Both bounds from the moments of r₁₂: masses 5 and 1 with the repulsion e^(−r/2)/(6r)

In the 3D continuum, two particles around a fixed centre have, in scaled units,
H = p₁²/10 + p₂²/2 − 1/r₁ − 1/r₂ + V, with V = e^(−r₁₂/2)/(6r₁₂).
Bound the lowest energy E.

Final and intermediate bounds are rounded outwards (lower ones down, upper ones up), with their terms rounded in the safe direction and Δ down. Gaps come from the printed bounds.

1. The bare state. Without V the ground state is φ = exp(−5r₁ − r₂), at −3, and the next level is 3/8 higher. That alone gives E ≥ −3. Convolving the two clouds gives u = r₁₂ the density −(625u/1728 − 625u²/144)e^(−2u) + (625u/1728 + 125u²/144)e^(−10u), so
⟨u⟩ = 3323/2160, ⟨u²⟩ = 3.12, ⟨u³⟩ = 28321/3600, ⟨u⁴⟩ = 23.736;
⟨ue^(u/2)⟩ ≈ 4.931181, ⟨u²e^(u/2)⟩ ≈ 13.28929, ⟨u³e^(u/2)⟩ ≈ 44.58187, ⟨u⁴e^(u/2)⟩ ≈ 179.0887, ⟨u⁵e^(u/2)⟩ ≈ 838.2869;
⟨e^(−u/2)/u⟩ = 2350/3969, ⟨e^(−u/2)⟩ = 13960/27783, ⟨ue^(−u/2)⟩ ≈ 0.6214237, ⟨u²e^(−u/2)⟩ ≈ 1.011453, ⟨u³e^(−u/2)⟩ ≈ 2.044590.

2. Lower bounds. For any f(u), write ⟨f⟩φ as fφ plus a part orthogonal to φ. A state's overlap with the first is limited by its ⟨V⟩, and with the second by its excitation energy, through Cauchy–Schwarz. So E ≥ −3 + Δ whenever 0 < Δ < 3/8 and ⟨f⟩²/Δ ≥ ⟨f²/V⟩ + Var f/(3/8 − Δ).
f = 1 is Bazley's choice: ⟨1/V⟩ ≤ 29.588 allows Δ = 0.03379, so E ≥ −2.96621.
f = 1 − 0.23u: f² = 1 − 0.46u + 0.0529u², ⟨f⟩ ≥ 0.64616, ⟨f²/V⟩ ≤ 7.0590 and Var f ≤ 0.03985. As 0.64616²/0.05811 ≥ 7.0590 + 0.03985/(3/8 − 0.05811), E ≥ −2.94189.
f = 1 − 0.44u + 0.045u²: f² = 1 − 0.88u + 0.2836u² − 0.0396u³ + 0.002025u⁴, ⟨f⟩ ≥ 0.46349, ⟨f²/V⟩ ≤ 2.9139 and Var f ≤ 0.05273. As 0.46349²/0.06959 ≥ 2.9139 + 0.05273/(3/8 − 0.06959), E ≥ −2.93041.

3. Upper bounds. The trial state g(u)φ lies ⟨0.6g′² + Vg²⟩/⟨g²⟩ above −3.
g = 1: E ≤ −3 + 0.098682 ≤ −2.90131.
g = 1 + 0.13u: g² = 1 + 0.26u + 0.0169u² and g′² = 0.0169, so E ≤ −3 + (0.01014 + 0.12221)/1.4527 ≤ −2.90889.
A quadratic term would gain less than 0.0002 (uncertified).

Result: −2.93041 ≤ E ≤ −2.90889. Relative to the trial energy's rise above step 1, 0.09111, the gaps are 62.9% (constant f), 36.2% (linear f) and 23.6% (quadratic f).

Second case. Two particles around a fixed centre have, in scaled units,
H = p₁²/10 + p₂²/2 − 1/r₁ − 1/r₂ + V, with V = e^(−r₁₂/2)/(10r₁₂).

1. The bare state. Without V the ground state is φ = exp(−5r₁ − r₂), at −3, and the next level is 3/8 higher. That alone gives E ≥ −3. Convolving the two clouds gives u = r₁₂ the density −(625u/1728 − 625u²/144)e^(−2u) + (625u/1728 + 125u²/144)e^(−10u), so
⟨u⟩ = 3323/2160, ⟨u²⟩ = 3.12, ⟨u³⟩ = 28321/3600, ⟨u⁴⟩ = 23.736;
⟨ue^(u/2)⟩ ≈ 4.9311814, ⟨u²e^(u/2)⟩ ≈ 13.289287, ⟨u³e^(u/2)⟩ ≈ 44.581873, ⟨u⁴e^(u/2)⟩ ≈ 179.08870, ⟨u⁵e^(u/2)⟩ ≈ 838.28695;
⟨e^(−u/2)/u⟩ = 2350/3969, ⟨e^(−u/2)⟩ = 13960/27783, ⟨ue^(−u/2)⟩ ≈ 0.62142374, ⟨u²e^(−u/2)⟩ ≈ 1.0114529, ⟨u³e^(−u/2)⟩ ≈ 2.0445902.

2. Lower bounds. Now E ≥ −3 + Δ whenever 0 < Δ < 3/8 and ⟨f⟩²/Δ ≥ ⟨f²/V⟩ + Var f/(3/8 − Δ).
f = 1 is Bazley's choice: ⟨1/V⟩ ≤ 49.312 allows Δ = 0.02027, so E ≥ −2.97973.
f = 1 − 0.23u: f² = 1 − 0.46u + 0.0529u², ⟨f⟩ ≥ 0.64616, ⟨f²/V⟩ ≤ 11.765 and Var f ≤ 0.03985. As 0.64616²/0.03513 ≥ 11.765 + 0.03985/(3/8 − 0.03513), E ≥ −2.96487.
f = 1 − 0.45u + 0.047u²: f² = 1 − 0.9u + 0.2965u² − 0.0423u³ + 0.002209u⁴, ⟨f⟩ ≥ 0.45434, ⟨f²/V⟩ ≤ 4.6568 and Var f ≤ 0.05373. As 0.45434²/0.04283 ≥ 4.6568 + 0.05373/(3/8 − 0.04283), E ≥ −2.95717.

3. Upper bounds. The trial state g(u)φ lies ⟨0.6g′² + Vg²⟩/⟨g²⟩ above −3.
g = 1: E ≤ −3 + 0.059209 ≤ −2.94079.
g = 1 + 0.08u: g² = 1 + 0.16u + 0.0064u² and g′² = 0.0064, so E ≤ −3 + (0.00384 + 0.067647)/1.2661 ≤ −2.94353.
A quadratic term would gain less than 0.00009 (uncertified).

Result: −2.95717 ≤ E ≤ −2.94353. Relative to the trial energy's rise above step 1, 0.05647, the gaps are 64.1% (constant f), 37.8% (linear f) and 24.2% (quadratic f).

Third case. Two particles around a fixed centre have, in scaled units,
H = p₁²/10 + p₂²/2 − 1/r₁ − 1/r₂ + V, with V = e^(−r₁₂/2)/(20r₁₂).

1. The bare state. As in the last case.

2. Lower bounds. Now E ≥ −3 + Δ whenever 0 < Δ < 3/8 and ⟨f⟩²/Δ ≥ ⟨f²/V⟩ + Var f/(3/8 − Δ).
f = 1 is Bazley's choice: ⟨1/V⟩ ≤ 98.624 allows Δ = 0.01013, so E ≥ −2.98987.
f = 1 − 0.24u: f² = 1 − 0.48u + 0.0576u², ⟨f⟩ ≥ 0.63077, ⟨f²/V⟩ ≤ 22.405 and Var f ≤ 0.04339. As 0.63077²/0.01766 ≥ 22.405 + 0.04339/(3/8 − 0.01766), E ≥ −2.98234.
f = 1 − 0.45u + 0.047u²: f² = 1 − 0.9u + 0.2965u² − 0.0423u³ + 0.002209u⁴, ⟨f⟩ ≥ 0.45434, ⟨f²/V⟩ ≤ 9.3135 and Var f ≤ 0.05373. As 0.45434²/0.02180 ≥ 9.3135 + 0.05373/(3/8 − 0.02180), E ≥ −2.9782.

3. Upper bounds. The trial state g(u)φ lies ⟨0.6g′² + Vg²⟩/⟨g²⟩ above −3.
g = 1: E ≤ −3 + 0.029605 ≤ −2.97039.
g = 1 + 0.04u: g² = 1 + 0.08u + 0.0016u² and g′² = 0.0016, so E ≤ −3 + (0.00096 + 0.031665)/1.1280 = −8937/3008 ≤ −2.97107.
A quadratic term would gain less than 0.00005 (uncertified).

Result: −2.9782 ≤ E ≤ −2.97107. Relative to the trial energy's rise above step 1, 0.02893, the gaps are 65.0% (constant f), 39.0% (linear f) and 24.6% (quadratic f).